14 free fermions in an undecomino

A · · ·
B C D E
F G H I
J · · K

A to K are unit squares. Spinless fermions fill the lowest 14 levels λₙ of the continuum −∇² in their union, which has hard walls. Bound each level and the total energy. Which level is sin πx sin πy?

Bounds are rounded outwards (lower ones down, upper ones up). Gaps and percentages come from the printed bounds.

With area 11, the Li–Yau bound on the sum is 2π×14²/11 ≥ 111.9. Cutting the region into rectangles, and freeing each side that isn't entirely wall, lowers every level. A rectangle's levels are π² times the sum of (half-waves/length)² along x and y:

piece | size | hard on | levels/π²
ABFJ | 1×4 | left, bottom, top | (1/2)² + (1/4)² = 5/16; (1/2)² + (1/2)² = 1/2; (1/2)² + (3/4)² = 13/16; (1/2)² + 1 = 5/4; (1/2)² + (5/4)² = 29/16; too high: (3/2)² + (1/4)² = 37/16
CDGH | 2×2 | bottom, top | 0 + (1/2)² = 1/4; (1/2)² + (1/2)² = 1/2; 0 + 1 = 1; (1/2)² + 1 = 5/4; 1 + (1/2)² = 5/4; 1 + 1 = 2; too high: 0 + (3/2)² = 9/4
EIK | 1×3 | right, bottom, top | (1/2)² + (1/3)² = 13/36; (1/2)² + (2/3)² = 25/36; (1/2)² + 1 = 5/4; too high: (1/2)² + (4/3)² = 73/36

Hard partitions raise every level:

piece | size | levels/π²
A, J, K | 1×1 | 1 + 1 = 2; too high: 1 + 2² = 5
BCDEFGHI | 4×2 | (1/4)² + (1/2)² = 5/16; (1/2)² + (1/2)² = 1/2; (3/4)² + (1/2)² = 13/16; (1/4)² + 1 = 17/16; (1/2)² + 1 = 5/4; 1 + (1/2)² = 5/4; (3/4)² + 1 = 25/16; (5/4)² + (1/2)² = 29/16; 1 + 1 = 2; (1/4)² + (3/2)² = 37/16; (1/2)² + (3/2)² = 5/2; (3/2)² + (1/2)² = 5/2; too high: (5/4)² + 1 = 41/16

Crouzeix–Raviart levels μₙ on triangles of diameter at most h give 1/λₙ ≤ 1/μₙ + (0.1893h)² (Liu). This proves λ₁₈ ≥ 28.1, which lets the Lehmann–Goerisch method turn 17 piecewise polynomial Ritz functions into lower bounds. Level by level, there are four lower bounds and two upper ones:

n | ≥ cut | ≥ enclosing 4×4 box | ≥ Liu | ≥ Lehmann | ≤ Ritz | ≤ partitioned
1 | 2.46 | 1.23 | 2.96 | 2.9777 | 2.9778 | 3.09
2 | 3.08 | 3.08 | 4.56 | 4.6007 | 4.6008 | 4.94
3 | 3.56 | 3.08 | 7.37 | 7.4399 | 7.4400 | 8.02
4 | 4.93 | 4.93 | 9.20 | 9.3435 | 9.3436 | 10.49
5 | 4.93 | 6.16 | 10.12 | 10.2608 | 10.2609 | 12.34
6 | 6.85 | 6.16 | 11.41 | 11.5290 | 11.5291 | 12.34
7 | 8.01 | 8.01 | 12.47 | 12.6389 | 12.6391 | 15.43
8 | 9.86 | 8.01 | 13.98 | 14.1946 | 14.1948 | 17.89
9 | 12.33 | 10.48 | 14.82 | 15.0271 | 15.0273 | 19.74
10 | 12.33 | 10.48 | 16.75 | 17.0304 | 17.0306 | 19.74
11 | 12.33 | 11.10 | 17.68 | 17.9651 | 17.9656 | 19.74
12 | 12.33 | 12.33 | 19.35 | 19.7391 | 19.7393 | 19.74
13 | 17.88 | 12.33 | 21.55 | 22.0078 | 22.0095 | 22.83
14 | 19.73 | 15.42 | 22.45 | 22.9268 | 22.9296 | 24.68

Below, bracketing sums the cut and partitioned columns, and the finer Liu row and the last row sum theirs. The other rows are separate runs. Rows with a polynomial degree use Lehmann–Goerisch and Ritz, on meshes that are plain or graded towards the re-entrant corners. Liu's totals are compared with the last upper bound.

method | size | total ≥ | total ≤ | gap/upper | time
bracketing | 3 and 4 pieces | 130 | 212 | 39% | –
Liu, h = 0.50 | 246 edges | 150.7 | – | 20% | 40 ms
Liu, h = 0.13 | 4152 edges | 184.6 | – | 1.6% | 0.4 s
degree 2 | 71 functions | no bound, as Ritz value 17 is 29.76 | 206.0 | – | 8 ms
degree 3 | 172 functions | 184.2 | 188.9 | 2.5% | 30 ms
degree 3, graded | 478 functions | 186.1 | 188.3 | 1.2% | 50 ms
degree 5, graded | 2246 functions | 187.6814 | 187.6880 | 0.0035% | 0.2 s

The function sin πx sin πy vanishes on every grid line, so 2π² = 19.739… is an exact level. Only the enclosure of λ₁₂ contains it, so it is that level, and simple. It has 11 nodal domains, where Courant's theorem allows 12.